A particle in a floor plan of 15 rectangles

A B · · ·
C D E · F
G H I J K
L M N O ·

The columns are 2, 4, 1, 2 and 2 wide, and the rows, from the top, 4, 1, 2 and 1 high. Bound the lowest eigenvalue λ of the continuum −∇² in the lettered region, with ψ = 0 on its walls. How is the kinetic energy shared between the directions?

Bounds, including the ranges in percent, are rounded outwards (lower ones down, upper ones up). Gaps and those ranges come from the printed bounds.

Enlarging the region lowers λ, so the enclosing 11×8 box gives λ ≥ π²(1/121 + 1/64) ≥ 0.2357. Rounding it into a disc of the same area 64 also lowers it (Faber–Krahn), so λ ≥ 2.4048²π/64 ≥ 0.2838. Along a wall-to-wall chord of length ℓ, the kinetic energy is at least π²/ℓ² per unit probability. Summed over the axis-parallel chords through a point, 1/ℓ² is 1/121 + 1/64 = 185/7744 in G and H; 1/81 + 1/64 = 145/5184 in L and M; 1/64 + 1/49 = 113/3136 in C and D; 1/64 + 1/36 = 25/576 in A and B; 1/121 + 1/16 = 137/1936 in I; 1/81 + 1/16 = 97/1296 in N; and no less in E, F, J, K and O. So λ ≥ 185π²/7744 ≥ 0.2357.

The inscribed 6×8 rectangle ABCDGHLM gives λ ≤ 25π²/576 ≤ 0.4284. A better trial state mixes the normalized ground states of four rectangles, each extended by zero: u₁ on ABCDGHLM (6×8, level 0.4284), u₂ on CDEGHILMN (7×4, level 0.8183), u₃ on GHIJLMNO (9×3, level 1.219) and u₄ on GHIJK (11×2, level 2.549). Where they overlap, (∫uᵢuⱼ, ∫∇uᵢ·∇uⱼ) is (0.578, 0.206) for u₁u₂; (0.339, 0.0938) for u₁u₃; (0.293, 0.0693) for u₁u₄; (0.814, 0.602) for u₂u₃; (0.658, 0.461) for u₂u₄; (0.763, 0.900) for u₃u₄. These are rounded to the safe side, and ψ = 50u₁ + 4u₂ + 2u₃ + u₄ has ∫ψ² ≥ 2870.64 and ∫|∇ψ|² ≤ 1216.5278, so λ ≤ 0.4238.

Hersch's method gives each shared edge its own number p, and adds p∫ψ² over that edge to the energy on one side and −p∫ψ² on the other, which changes nothing in total. Each rectangle then separates into intervals with these Robin coefficients at their ends (∞ at walls), and λ is at least the lowest rectangle's level. The table gives each interval's two coefficients and its ground state, with rounded constants and coordinates measured within the rectangle, and adds up the exact levels, each rounded down.

rectangle | x ends: ground state | y ends: ground state | level ≥
A | (∞, −0.34): sin(0.475x) | (0.01, ∞): sin(0.399(4−y)) | 0.225 + 0.159 = 0.384
B | (0.34, ∞): sin(0.534(4−x)) | (−0.1, ∞): sin(0.316(4−y)) | 0.285 + 0.099 = 0.384
C | (∞, −0.33): sin(0.488x) | (0.17, −0.01): cos(0.388y − 0.41) | 0.238 + 0.150 = 0.388
D | (0.33, 1.28): sin(0.461(4−x) + 0.35) | (0.08, 0.1): cos(0.421y − 0.19) | 0.212 + 0.177 = 0.389
E | (−1.28, ∞): sinh(0.943(1−x)) | (−0.53, ∞): sin(1.13(1−y)) | −0.889 + 1.284 = 0.395
F | (∞, ∞): sin(πx/2) | (−1.61, ∞): sinh(1.44(1−y)) | 2.467 − 2.069 = 0.398
G | (∞, −0.33): sin(0.488x) | (0.94, −0.17): sin(0.383y + 0.39) | 0.238 + 0.146 = 0.384
H | (0.33, 0.57): cos(0.408x − 0.68) | (0.92, −0.08): sin(0.466y + 0.47) | 0.166 + 0.217 = 0.383
I | (−0.57, 0.93): sinh(0.390(1−x) + 0.45) | (0.83, 0.53): cos(0.735y − 0.85) | −0.153 + 0.540 = 0.387
J | (−0.93, 1.1): sinh(0.926(2−x) + 1.2) | (0.87, ∞): sin(1.12(2−y)) | −0.858 + 1.246 = 0.388
K | (−1.1, ∞): sinh(1.07(2−x)) | (∞, 1.61): sin(1.24y) | −1.145 + 1.543 = 0.398
L | (∞, −0.35): sin(0.460x) | (∞, −0.94): sin(0.422y) | 0.211 + 0.177 = 0.388
M | (0.35, 0.4): cos(0.385x − 0.74) | (∞, −0.92): sin(0.486y) | 0.148 + 0.236 = 0.384
N | (−0.4, 0.48): sinh(0.330(1−x) + 0.84) | (∞, −0.83): sin(0.702y) | −0.110 + 0.492 = 0.382
O | (−0.48, ∞): sin(0.173(2−x)) | (∞, −0.87): sin(0.616y) | 0.029 + 0.380 = 0.409

Hence λ ≥ 0.382, set by N. Subdividing tightens this. Each row below uses the optimal p on its grid for the lower bound, and Rayleigh–Ritz with piecewise biquadratic functions for the upper one. Graded parts grow as 1:3:5:… from both ends.

parts per side | numbers p | functions | lower | upper | gap/upper | time
1 | 20 | 41 | 0.385 | 0.401 | 4.0% | 6 ms
2 equal | 100 | 201 | 0.3913 | 0.3985 | 1.8% | 30 ms
4 equal | 440 | 881 | 0.3944 | 0.3977 | 0.83% | 40 ms
8 equal | 1840 | 3681 | 0.3959 | 0.3975 | 0.40% | 0.2 s
8 graded | 1840 | 3681 | 0.39653 | 0.39729 | 0.19% | 0.2 s
16 graded | 7520 | 15041 | 0.39703 | 0.39726 | 0.058% | 0.8 s

The certificate's 0.382 closes 87% of the gap between Faber–Krahn's 0.2838 and the upper bound 0.39726.

Let T be the ground state's kinetic energy along the x axis. Multiplying that term by t is the same as dividing lengths along the axis by √t, and the new level is at most 0.39726 + (t − 1)T.

t | lower | upper | hence
0.25 | 0.21866 | 0.21876 | T ≤ 0.239
0.64 | 0.31341 | 0.31364 | T ≤ 0.233
0.81 | 0.35326 | 0.35356 | T ≤ 0.232
1.21 | 0.44405 | 0.44450 | T ≥ 0.222
1.44 | 0.49443 | 0.49498 | T ≥ 0.220
4 | 0.9684 | 0.9701 | T ≥ 0.190

With 0.39703 ≤ λ ≤ 0.39726, T is 55% to 59% of λ along x (the best trial state has 57.3%).